An undecomino in the magnetic field B = 1.5

· · ■ ■ ·
· · ■ ■ ■
■ ■ ■ · ·
■ ■ ■ · ·

These unit squares have the origin at the picture's lower left corner. Bound the lowest eigenvalue λ₁ of the continuum (−i∇ − A)², with curl A = B and hard walls.

Bounds, including that on |A|, are rounded outwards (lower ones down, upper ones up). Percentages come from the printed bounds.

The flux is 1.5×11/2π = 2.63 quanta. Take A = B(0.1x − 0.5y + 0.6, 0.5x − 0.1y − 1).

hull corner | A/B | squared
(0, 0) | (0.6, −1) | 1.36
(3, 0) | (0.9, 0.5) | 1.06
(5, 2) | (0.1, 1.3) | 1.7
(5, 3) | (−0.4, 1.2) | 1.6
(4, 4) | (−1, 0.6) | 1.36
(2, 4) | (−1.2, −0.4) | 1.6
(0, 2) | (−0.4, −1.2) | 1.6

So |A| ≤ 1.31B, and by the triangle inequality no √λₙ moves faster than 1.31 per unit of B. If the bound so carried for level n exceeds Ritz value n − 1, Lehmann–Goerisch restores tight lower bounds below n. Each step thus spends at least one level. At B = 0, where Lehmann–Goerisch starts the chain from Liu's bound on a higher level, 3.4688 ≤ λ₁ ≤ 3.4690. Each row carries one bound to the next field, checks it against the Ritz value below it, and encloses λ₁ there.

at the old B | new B | carried bound | Ritz | λ₁
λ₂₁ ≥ 31.86 | 0.1 | (√31.86 − 0.131)² ≥ 30.39 | λ₂₀ ≤ 29.81 | 3.469 to 3.470
λ₁₈ ≥ 28.78 | 0.21 | (√28.78 − 0.1441)² ≥ 27.25 | λ₁₇ ≤ 26.99 | 3.472 to 3.473
λ₁₇ ≥ 26.82 | 0.29 | (√26.82 − 0.1048)² ≥ 25.74 | λ₁₆ ≤ 25.55 | 3.476 to 3.477
λ₁₆ ≥ 25.30 | 0.41 | (√25.30 − 0.1572)² ≥ 23.74 | λ₁₅ ≤ 23.50 | 3.484 to 3.485
λ₁₄ ≥ 23.23 | 0.52 | (√23.23 − 0.1441)² ≥ 21.86 | λ₁₃ ≤ 21.66 | 3.493 to 3.494
λ₁₃ ≥ 21.54 | 0.6 | (√21.54 − 0.1048)² ≥ 20.57 | λ₁₂ ≤ 20.42 | 3.501 to 3.502
λ₁₂ ≥ 20.35 | 0.71 | (√20.35 − 0.1441)² ≥ 19.07 | λ₁₁ ≤ 18.93 | 3.514 to 3.515
λ₁₁ ≥ 18.88 | 0.86 | (√18.88 − 0.1965)² ≥ 17.21 | λ₁₀ ≤ 17.11 | 3.535 to 3.536
λ₁₀ ≥ 17.03 | 1.04 | (√17.03 − 0.2358)² ≥ 15.13 | λ₉ ≤ 15.01 | 3.566 to 3.567
λ₉ ≥ 14.96 | 1.1 | (√14.96 − 0.0786)² ≥ 14.35 | λ₈ ≤ 14.25 | 3.578 to 3.579
λ₈ ≥ 14.19 | 1.31 | (√14.19 − 0.2751)² ≥ 12.19 | λ₇ ≤ 12.06 | 3.623 to 3.624
λ₇ ≥ 12.01 | 1.36 | (√12.01 − 0.0655)² ≥ 11.56 | λ₆ ≤ 11.51 | 3.635 to 3.636
λ₆ ≥ 11.47 | 1.45 | (√11.47 − 0.1179)² ≥ 10.68 | λ₅ ≤ 10.52 | 3.658 to 3.659
λ₅ ≥ 10.46 | 1.5 | (√10.46 − 0.0655)² ≥ 10.04 | λ₄ ≤ 9.279 | 3.67130 to 3.67150

After 14 steps with 1376 quintic functions (4.3 s), 3.67130 ≤ λ₁ ≤ 3.67150, a width of 0.099% of the magnetic shift, which is about 3.67150 − 3.4688 = 0.2027. Also 4.638 ≤ λ₂ ≤ 4.640 and 6.480 ≤ λ₃ ≤ 6.481. The Landau bound λ₁ ≥ B reaches 41% of λ₁, and the diamagnetic bound, which is the field-free 3.4688, reaches 94%. Uncertified, the field-free state has the position covariance C ≈ [0.328, 0.046; 0.046, 0.179], so its shift B² det C/tr C ≈ 0.251 in the best linear gauge is 1.24 times the true one.